XY ring of four spins with a mode that stretches one bond and shortens another

With Pauli matrices X, Y, Z, and no cut-off on the quanta, whose energy is the unit,
H = h + a†a + gV(a + a†), g = 0.6,
h = 0.5(X₁X₂ + Y₁Y₂ + X₁X₄ + Y₁Y₄ + X₂X₃ + Y₂Y₃ + X₃X₄ + Y₃Y₄),
V = −X₁X₂ − Y₁Y₂ + X₂X₃ + Y₂Y₃.
Enclose the lowest energy E.

Bounds, which may include a small safety margin, are rounded outwards (lower ones down, upper ones up). Gaps come from the printed numbers.

h has the lowest level −2.8284. With |A|² = A†A, dropping |a + gV|² leaves h − 0.36V² ≥ −4.614, where
V² = 4 − 2(Z₁Z₂ + X₁X₃ + Y₁Y₃ + Z₂Z₃).
The bound ignores the commutators
C = [h, V] = 2i(X₁Z₂Y₃ − Y₁Z₂X₃) + i(Z₁X₂Y₄ − Z₁Y₂X₄ − X₂Z₃Y₄ + Y₂Z₃X₄),
D = [V, C] = −4(X₁X₂ + Y₁Y₂ + X₂X₃ + Y₂Y₃) − 2(X₁X₄ + Y₁Y₄ + X₃X₄ + Y₃Y₄) + 2(X₁Z₂Z₃X₄ + Y₁Z₂Z₃Y₄ + Z₁Z₂X₃X₄ + Z₁Z₂Y₃Y₄),
C†C = 12 − 12Z₁Z₃ − 4Z₂Z₄ + 8(X₁X₂X₃X₄ + X₁Y₂X₃Y₄ + Y₁X₂Y₃X₄ + Y₁Y₂Y₃Y₄) + 4Z₁Z₂Z₃Z₄.

Eigenstates have ⟨[H, Va]⟩ = ⟨(C − V)a − gV²⟩ = 0. Adding cg times this and its adjoint turns the square into |a + g(1 − c)V − gcC|², and leaves h − g²[(1 + c²)V² − c(1 − c)D + c²C†C]. Its lowest level, a lower bound on E for any c, is at least −4.295 at c = 0.05, −4.057 at 0.1, −3.894 at 0.15, −3.917 at 0.2 and −4.501 at 0.25 (near the best of eleven values tried, 10 ms in all). For c = 0.15 the operator is
h − 0.3681V² + 0.0459D − 0.0081C†C = −1.5696 + 0.3164(X₁X₂ + Y₁Y₂ + X₂X₃ + Y₂Y₃) + 0.7362(Z₁Z₂ + X₁X₃ + Y₁Y₃ + Z₂Z₃) + 0.0972Z₁Z₃ + 0.4082(X₁X₄ + Y₁Y₄ + X₃X₄ + Y₃Y₄) + 0.0324Z₂Z₄ − 0.0648(X₁X₂X₃X₄ + X₁Y₂X₃Y₄ + Y₁X₂Y₃X₄ + Y₁Y₂Y₃Y₄) + 0.0918(X₁Z₂Z₃X₄ + Y₁Z₂Z₃Y₄ + Z₁Z₂X₃X₄ + Z₁Z₂Y₃Y₄) − 0.0324Z₁Z₂Z₃Z₄.

The adiabatic bound works with the coordinate q = (a + a†)/2 instead. The zero-point energy of an oscillator of frequency κ gives a†a ≥ (1 − κ²)q² − (1 − κ)/2, and what is left can be minimized at each q. The lowest level of h + 1.2qV is concave in q, so it lies above its chords, and its slope is at most 3.48 in size. At q = 0, ±0.25, …, ±2 it is at least −2.829, −2.953, −3.299, −3.806, −4.419, −5.1, −5.825, −6.579, −7.354. With κ = 0.1 the worst piece is −1.475 − 2.9q + 0.99q² − 0.45, at q ≈ 1.465, so E ≥ −4.049. A finer and wider grid gives −4.047 at κ = 0.1, and a coherent state at q = 1.5 gives E ≤ −3.574.

Ritz gives −3.192 with 1 quantum, −3.370 with 2, −3.581 with 4 and −3.6772 with 8. From below, E ≥ x if every 16×16 pivot Fₙ = h + n − x − (n + 1)g²VFₙ₊₁⁻¹V is positive, where a completed square shows Fₙ ≥ n/2 for large n. With that and Ritz at 26 quanta, E is in [−3.6797065, −3.6797064] (40 ms). Relative to the shift from h's level (≈ 0.851) the gaps are 110% (square), 25% (commutator) and 43% (adiabatic).

uncertified means | h | V² | D | C†C
lowest level at c = 0 | −2.52 | 5.81 | 20.16 | 17.48
at c = 0.15 | −2.34 | 6.24 | 18.73 | 14.05
Ritz state, with ⟨a†a⟩ ≈ 1.7 | −1.66 | 6.53 | 13.26 | 31.71

As g varies, with the lower bounds on the left:
g | square | commutator (c) | adiabatic (κ) | E | coherent state
0.15 | −2.920 | −2.871 (0.2) | −2.864 (0.93) | [−2.853, −2.852] | −2.828
0.3 | −3.212 | −3.006 (0.2) | −2.979 (0.7) | [−2.935, −2.934] | −2.828
0.45 | −3.753 | −3.277 (0.2) | −3.254 (0.3) | [−3.127, −3.126] | −2.854
0.6 | −4.614 | −3.894 (0.15) | −4.047 (0.1) | [−3.680, −3.679] | −3.574
0.9 | −7.541 | −7.051 (0.05) | −7.280 (0.05) | [−6.802, −6.801] | −6.788
1.2 | −12.177 | −11.780 (0.05) | −12.194 (0) | [−11.698, −11.697] | −11.693